Grand potential of free fermions on a two-dimensional net with coordination 3, 4 and 5 at T = 1/2

The infinite net has sites A, B, C and D in each cell (r₁,r₂). The bonds are A–B, A–B(1,0), A–C, A–D(0,−1), B–C, B–C(−1,0), C–D, C–D(1,0) and their translates, where a bare letter means cell 0. Spinless fermions hop with the one-particle matrix h, whose elements are −1 on every bond, with site energies −1 on A, B, C and 1 on D measured from the chemical potential. With Boltzmann's constant 1, bound W = −1/4 − T ln 2 − Ω, where Ω is the grand potential per site.

Bounds are rounded outwards (lower ones down, upper ones up), and the gaps between them come from the printed numbers.

Over h's eigenvalues ε, Ω = ⟨ε⟩/2 − T⟨ln 2cosh(ε/2T)⟩. So W is the mean of g(x) = (1/2) ln cosh(√x) over the spectrum of x = h². As a sum of T ln(1 + x/ν²) over Matsubara frequencies ν, g has derivatives of alternating sign. The absolute entries of h map the site weights (3, 3, 3, 2) to (14, 15, 16, 11), at most 11/2 times as much, so x ≤ 121/4.

Summing the squares in a row of hᵏ gives the diagonal of h²ᵏ.
At A, h²: 5×1² = 5; h⁴: 5² + 4² + 2×3² + 8×1² = 67; h⁶: 17² + 15² + 2×14² + 7² + 2×6² + 2×5² + 2×4² + 5×2² + 10×1² = 1139; h⁸: 68² + 67² + 2×57² + 2×32² + 2×29² + 2×20² + 2×14² + 2×13² + 10² + 6² + 6×5² + 2×4² + 6×3² + 3×2² + 10×1² = 21265.
At B, h²: 5×1² = 5; h⁴: 5² + 4×3² + 3×2² + 4×1² = 77; h⁶: 17² + 2×16² + 2×14² + 2×8² + 4² + 2×3² + 8×2² + 4×1² = 1391; h⁸: 77² + 2×61² + 2×57² + 2×43² + 30² + 2×18² + 4×15² + 2×13² + 2×6² + 2×5² + 12×3² + 2×2² + 8×1² = 26599.
At C, h²: 6×1² = 6; h⁴: 6² + 4² + 2×3² + 2×2² + 5×1² = 83; h⁶: 17² + 3×16² + 2×9² + 4×6² + 3×3² + 3×2² + 10×1² = 1412; h⁸: 83² + 68² + 2×61² + 2×42² + 2×32² + 16² + 2×15² + 4×14² + 3×6² + 6×5² + 2×4² + 6×3² + 2×2² + 10×1² = 26383.
At D, h²: 4×1² = 4; h⁴: 4² + 2² + 9×1² = 29; h⁶: 2×9² + 7² + 4×4² + 3² + 8×2² + 10×1² = 326; h⁸: 30² + 29² + 2×20² + 2×18² + 16² + 2×15² + 4×14² + 10² + 2×6² + 2×5² + 4×4² + 8×3² + 3×2² + 8×1² = 5057.

For k = 0, 1, …, the moments mₖ = ⟨xᵏ⟩ begin 1, 5, 64, 1067, 19826, 388355, 7837381, 161263037. The means of (121/4 − x)xᵏ begin 101/4, 349/4, 869, 49803/4, 422763/2, 15641431/4.

A Gauss, Radau or Lobatto rule replaces the spectrum by a few weighted nodes with the same moments up to order K, fixing none, one or both ends of x's range as nodes. The others are the roots of a polynomial that is orthogonal under the weight which vanishes at those ends. The rule integrates a Hermite interpolant of g, whose remainder has one sign, so rules with a node at 0 give lower bounds and the others upper bounds.
K = 1: Lobatto gives (101/121) g(0) + (20/121) g(121/4), so W ≥ 0.397.
   Gauss gives g(5), so W ≤ 0.778.
K = 2: Radau gives (39/64) g(0) + (25/64) g(64/5), so W ≥ 0.563.
   Radau gives 0.9424 g(349/101) + 0.05764 g(121/4) ≈ 0.561 + 0.139, so W ≤ 0.700.
K = 3: Lobatto gives 0.54512 g(0) + 0.43174 g(3476/349) + 0.023136 g(121/4) ≈ 0 + 0.5320 + 0.0556, so W ≥ 0.587.
   Gauss, from the roots of 13x² − 249x + 413, gives 0.7956 g(1.834) + 0.2044 g(17.32) ≈ 0.289 + 0.355, so W ≤ 0.644.
K = 4: Radau, from the roots of 177x² − 4406x + 18625, gives 0.4254 g(0) + 0.4399 g(5.398) + 0.13467 g(19.495) ≈ 0 + 0.3607 + 0.2506, so W ≥ 0.611.
   Radau, from the roots of 229275x² − 3816979x + 5298671, gives 0.7545 g(1.529) + 0.2366 g(15.12) + 0.008906 g(121/4) ≈ 0.2355 + 0.3781 + 0.0214, so W ≤ 0.635.
K = 5: Lobatto, from the roots of x² − 23.0196x + 86.5707, gives 0.3996 g(0) + 0.4437 g(4.734) + 0.15379 g(18.285) + 0.002880 g(121/4) ≈ 0 + 0.3318 + 0.2755 + 0.0069, so W ≥ 0.6142.
   Gauss, from the roots of 55461x³ − 1657836x² + 11146619x − 8808478, gives 0.62855 g(0.90953) + 0.26596 g(8.5436) + 0.10549 g(20.439) ≈ 0.1254 + 0.2969 + 0.2019, so W ≤ 0.6242.

Gaps are relative to the last row's midpoint, W ≈ 0.620, and some odd K are skipped.
K | W ≥ | W ≤ | gap/W
6 | 0.6180 | 0.6227 | 0.76%
7 | 0.6188 | 0.6211 | 0.37%
8 | 0.6197 | 0.6209 | 0.19%
10 | 0.62012 | 0.62037 | 0.040%
12 | 0.620205 | 0.620261 | 0.0090%
14 | 0.620224 | 0.620239 | 0.0024%
16 | 0.6202288 | 0.6202323 | 0.00056%
18 | 0.62022993 | 0.62023081 | 0.00014%
19 | 0.62023004 | 0.62023047 | 6.9×10⁻⁵%
These rules and 20 exact moments took 0.2 s. The high-temperature series begins 5/4 − 8/3 + 1067/90 − 168521/2520 ≈ −56.43, with growing terms. At K = 8, knowing only x ≤ 121/2 gives W ≤ 0.6210, and having no ceiling W ≤ 0.6211, which multiply the gap by 1.1 and 1.2.

Now reverse the hopping's sign on the bond C–D and its translates.
At A, h²: 5×1² = 5; h⁴: 5² + 4² + 2×3² + 8×1² = 67; h⁶: 17² + 15² + 2×14² + 7² + 2×5² + 2×4² + 4×2² + 10×1² = 1063.
At B, h²: 5×1² = 5; h⁴: 5² + 4×3² + 2×2² + 4×1² = 73; h⁶: 17² + 4×14² + 2×8² + 6×2² + 6×1² = 1231.
At C, h²: 6×1² = 6; h⁴: 6² + 4² + 2×3² + 5×1² = 75; h⁶: 17² + 16² + 2×14² + 2×7² + 4×4² + 3² + 12×1² = 1120.
At D, h²: 4×1² = 4; h⁴: 4² + 9×1² = 25; h⁶: 3×7² + 4² + 3² + 6×2² + 10×1² = 206.
The moments become 1, 5, 60, 905, 15002, 260565, …, first differing at m₂. With the same K for both models, it takes K = 6 to prove that this lowers Ω, by W ≥ 0.6250 against the old bound, W ≤ 0.6227.